Frustrating spins 1/2 and 1 on a pair of butterflies linked at the wing tips

Sites 1, 2, 5, 6 have spin s = 1/2; sites 3, 4, 7, 8 have spin s = 1. H = Σ J Sᵢ·Sⱼ over 12 bonds:
J = 4 on 3–7, 4–8
J = 1 on 1–2, 2–3, 2–4, 5–7, 5–8, 6–7, 6–8
J = x on 1–3, 1–4, 5–6
As x rises from 0, bound the first point x* at which the ground state's total spin changes.

Bounds are rounded outwards (lower ones down, upper ones up), and the intercepts and slopes of the states' lines are rounded up. Percentages come from the printed bounds.

Write H = A + xB. For x ≤ 0, Lieb–Mattis applies to the sublattices {1,3,4,5,6} and {2,7,8}, of spins 3×1/2 + 2×1 = 7/2 and 1/2 + 2×1 = 5/2, so S = 1. Let E be the lowest energy with S = 1, and F that of the other 6 sectors. Certified diagonalization (<0.1 s) gives, at x = 0:
S | multiplets | energy ≥ | slope ⟨B⟩ ≤
0 | 30 | −17.325 | −0.400
1 | 72 | −17.857 | 0.778
2 | 76 | −16.356 | 0.482
3 | 52 | −11.678 | 0.668
4 | 24 | −6.489 | 0.802
The 2 sectors left out have energy ≥ 2.266.

Split B into solvable pieces, with S(…) summing spins:
  S₁·S(3,4) ≥ −(1/2)×(2 + 1) = −1.5
  S₅·S₆ ≥ −(1/2)×(1/2 + 1) = −0.75
So B ≥ −1.5 − 0.75 = −2.25. By Weyl, F ≥ −17.325 − 2.25x while E's state at x = 0 gives E ≤ −17.856 + 0.778x, so x* ≥ 0.531/3.028 ≥ 0.175.

E and F are concave, so they lie above their chords and below their states' lines ⟨A⟩ + x⟨B⟩. The spin holds while one of E's lines is under F's chords, and has changed once one of F's lines is under E's chords. A coarse scan first finds the spin changed at x = 0.5, so start there.
x = 0.5: E ≥ −17.504 with line −17.812 + 0.618x, and F ≥ −17.589 (S = 0) with line −17.267 − 0.641x.
  −17.812 + 0.618x minus F's chord is −0.487 at 0 and 0.086 at 0.5, so x* ≥ 0.5×0.487/0.573 ≥ 0.424.
  −17.267 − 0.641x minus E's chord is 0.59 at 0 and −0.0835 at 0.5, so x* ≤ 0.5×0.59/0.6735 ≤ 0.439.
x = 0.43: E ≥ −17.5483 with line −17.8267 + 0.6476x, and F ≥ −17.5444 (S = 0) with line −17.2808 − 0.6127x.
  [0, 0.43] is safe: at worst, at 0.43, −17.548 < −17.545.
  −17.8267 + 0.6476x minus F's chord is −0.003832 at 0.43 and 0.0861 at 0.5, so x* ≥ 0.43 + 0.07×0.003832/0.089932 ≥ 0.4329.
  −17.2808 − 0.6127x minus E's chord is 0.004039 at 0.43 and −0.08315 at 0.5, so x* ≤ 0.43 + 0.07×0.004039/0.087189 ≤ 0.4333.

So 0.4329 ≤ x* ≤ 0.4333. The width is 0.092% of the lower end, and Weyl's bound reached 40% of that end. To first order in x, S = 0 would cross at (−17.325 + 17.857)/(0.778 + 0.4) ≈ 0.452. Classical spins start to cant near 0.200. Further diagonalization finds a ground state with S = 0 at x = 0.435, 0.5, 1, 1.5 and 2; S = 1 at x = 3, 5 and 10.